Certified correlations of the spin-½ Heisenberg comb with two-spin teeth

Each cell n ∈ ℤ has spins aₙ, bₙ and cₙ of length ½ (ħ = 1), and

H = Σₙ [aₙ·aₙ₊₁ − 2 aₙ·bₙ + 0.5 bₙ·cₙ].

Bound the mean of O = aₙ·aₙ₊₁, averaged over n, in every ground state, and then other correlations.

Bounds, including those on probabilities, are rounded outwards (lower ones down, upper ones up). Widths and probabilities come from the printed bounds.

The spectrum of O runs from −0.75 to 0.25. A matrix-product state of bond dimension χ = 48 has energy at most U = −1.1058 per cell. A ground state of H is a trial state for H + tΣₙO, so if that operator's energy is at least L(t), then t⟨O⟩ ≥ L(t) − U.

For t = −1, that operator is the sum of the translates of

K = −2 a₁·b₁ + 0.5 b₁·c₁.

The cluster also holds a₂, which this operator leaves free but the sectors count. For total spin 0, with a₁ + b₁ of length 0 or 1, the matrix is [[3/2, √3/8], [√3/8, −3/4]]. The sectors of K begin at (3 − 2√21)/8 ≈ −0.771 for total spin 0, (3 − 2√21)/8 ≈ −0.771 for 1 and −0.375 for 2. So ⟨O⟩ ≤ (−0.771 + 1.1058)/(−1) ≤ −0.334.

Averaged over translations, any state's density matrix on the consecutive sites a₁, b₁, c₁, a₂, b₂, c₂, a₃, b₃, c₃, a₄, b₄ (written a₁…b₄) has equal marginals on its first and last eight spins. Minimizing the energy over all such matrices, at round values of t picked with hindsight from the optimization below, gives:

t | L(t) | ⟨O⟩
−2 | −0.983 | ≤ −0.061
−1 | −0.771 | ≤ −0.334
−0.5 | −0.943 | ≤ −0.325
1 | −1.572 | ≥ −0.467
2 | −2.030 | ≥ −0.463
5 | −3.467 | ≥ −0.473

With t optimized for each side, and shown rounded, the interval closes as follows. Each row rests on separate certificates, which are not printed. At infinite t, H drops out, which leaves a bound on O alone, such as an end of its spectrum. Widths are fractions of the operator's spectral range.

best cluster tried of each length, by L(0) | L(0) | best t (lower, upper) | ⟨O⟩ | width | time
a₁…a₂ | −1.396 | ∞, −1.0 | −0.75 to −0.335 | 42% | 0.05 s
a₁…b₂ | −1.337 | ∞, −1.0 | −0.75 to −0.335 | 42% | 0.06 s
a₁…c₂ | −1.337 | ∞, −1.0 | −0.75 to −0.335 | 42% | 0.07 s
a₁…a₃ | −1.169 | 4.3, −0.989 | −0.484 to −0.335 | 15% | 0.1 s
a₁…b₃ | −1.149 | 2.18, −0.86 | −0.469 to −0.336 | 13% | 0.2 s
a₁…c₃ | −1.145 | 2.0, −0.81 | −0.467 to −0.338 | 13% | 0.3 s
c₁…c₄ | −1.140 | 1.68, −0.795 | −0.462 to −0.339 | 12% | 0.8 s
a₁…b₄ | −1.140 | 1.68, −0.794 | −0.462 to −0.339 | 12% | 3 s

Without any U, a₁…b₄ allows −0.501 to 0.25; with U = −0.87499 (χ = 1), −0.501 to −0.104; with U = −0.987 (χ = 2), −0.494 to −0.216; with U = −1.093 (χ = 4), −0.469 to −0.323.

The same method bounds other means. The last two columns, from the density matrix that gives L(0) and from the trial state, are uncertified.

operator | spectral range | proved on a₁…b₄ | width | at L(0) | trial state
aₙ·aₙ₊₁ | 1 | −0.462 to −0.339 | 12% | −0.411 | −0.376
aₙ·bₙ | 1 | 0.146 to 0.241 | 9.5% | 0.205 | 0.212
bₙ·cₙ | 1 | −0.710 to −0.481 | 23% | −0.639 | −0.613
cₙ·aₙ₊₁ | 1 | 0.068 to 0.232 | 16% | 0.169 | 0.170
aₙ·cₙ | 1 | −0.395 to −0.180 | 22% | −0.287 | −0.299
bₙ·aₙ₊₁ | 1 | −0.322 to −0.097 | 23% | −0.208 | −0.205
cₙ·bₙ₊₁ | 1 | −0.052 to 0.230 | 28% | 0.124 | 0.129
bₙ·bₙ₊₁ | 1 | −0.304 to 0.011 | 32% | −0.149 | −0.154
cₙ·cₙ₊₁ | 1 | −0.324 to 0.075 | 40% | −0.125 | −0.127

These averages over n have consequences. The spins aₙ and aₙ₊₁ are entangled for at least some n, as −0.339 < −0.25, the limit for separable states, and form a singlet with mean probability 58.9 to 71.2%. The spins bₙ and cₙ are entangled for at least some n, as −0.481 < −0.25, and form a singlet with mean probability 73.1 to 96.0%. The signs of ⟨cₙ·bₙ₊₁⟩, ⟨bₙ·bₙ₊₁⟩ and ⟨cₙ·cₙ₊₁⟩ stay open.